Two electrons in a row of four wells, in one dimension

Two electrons (ħ = m = 1) move in the continuum on the whole line, in the potential v(x) = −4 exp(−(x + 3.75)²/0.5625) − 4 exp(−(x + 1.25)²/0.5625) − 4 exp(−(x − 1.25)²/0.5625) − 4 exp(−(x − 3.75)²/0.5625). They have the softened Coulomb repulsion w(r) = 1/√(r² + 0.0625). E is the lowest singlet, and E′ the lowest triplet.

Bounds, including those on v and orbital energies, are rounded outwards (lower ones down, upper ones up). Gaps come from the printed numbers.

Cutting the line at ±7 with Neumann conditions can only lower E, and v ≥ −0.001 outside. With one or two electrons out there, their repulsion dropped and the rest bounded as below, the energy is at least −2.551 − 0.001 = −2.552 or −2 × 0.001 = −0.002. So a lower bound for |x| < 7 holds on the whole line, up to −2.552.

Inside the cuts, orbitals 1 to 4 have energies of at least −2.551, −2.496, −2.423, −2.359. Dropping w gives E ≥ −2 × 2.551 = −5.102.

A preliminary trial state gives E ≤ −4.84. Bazley's inequality w ≥ P[P(w + c)⁻¹P]⁻¹P − c holds for any projection P and shift c > 0. If P keeps the orbital products with energy under the cutoff −4.84 + c, all others stay at or above −4.84, and a finite matrix gives the bound. For the orbitals (1,1) alone, ⟨w⟩ ≈ 0.912 would become 1/0.3731 − 2 ≈ 0.680 at c = 2. The cutoff −2.84 keeps 15 singlets and gives −4.844. The best trial state's main configurations in the first eight orbitals have these uncertified weights.
orbitals | energy | in that matrix's lowest state | in the best trial state
(2,2) | −2 × 2.496 = −4.992 | 0.4157 | 0.4160
(1,1) | −2 × 2.551 = −5.102 | 0.2938 | 0.2930
(1,3) | −2.551 − 2.423 = −4.974 | 0.2597 | 0.2600
(2,4) | −2.496 − 2.359 = −4.855 | 0.0174 | 0.0174
(3,3) | −2 × 2.423 = −4.846 | 0.0134 | 0.0134
all others | – | under 0.0005 | 0.0002

Rayleigh–Ritz with walls at ±7 gives upper bounds, and gaps are relative to w's effect, 0.258.
c | cutoff | Neumann states | lower | upper | gap | time
2 | −2.84 | 15 | −4.84378 | −4.84354 | 0.093% | 30 ms
5 | 0.16 | 57 | −4.843735 | −4.843701 | 0.013% | 30 ms
10 | 5.16 | 142 | −4.843733 | −4.843704 | 0.011% | 40 ms
30 | 25.16 | 468 | −4.843733 | −4.843705 | 0.011% | 0.22 s
So −4.843733 ≤ E ≤ −4.843705. Removing one electron leaves one electron in [−2.55098, −2.55096], costing 2.292725 to 2.292773.

The same method encloses the other state.
state | bound without w (inside the cuts) | main orbitals and weight | lower | upper | minus E
lowest triplet | −5.047 | (1,2), 75% | −4.843588 | −4.843560 | [0.000117, 0.000173]

Other repulsions give:
w | E | E′ − E (≥ 0 by Lieb–Mattis)
0.1/√(r² + 0.0625) | [−5.03989, −5.03986] | [0.01867, 0.01873]
0.25/√(r² + 0.0625) | [−4.99191, −4.99188] | [0.00561, 0.00567]
0.5/√(r² + 0.0625) | [−4.93557, −4.93554] | [0.00128, 0.00134]
1.5/√(r² + 0.0625) | [−4.76195, −4.76191] | [0, 0.00007]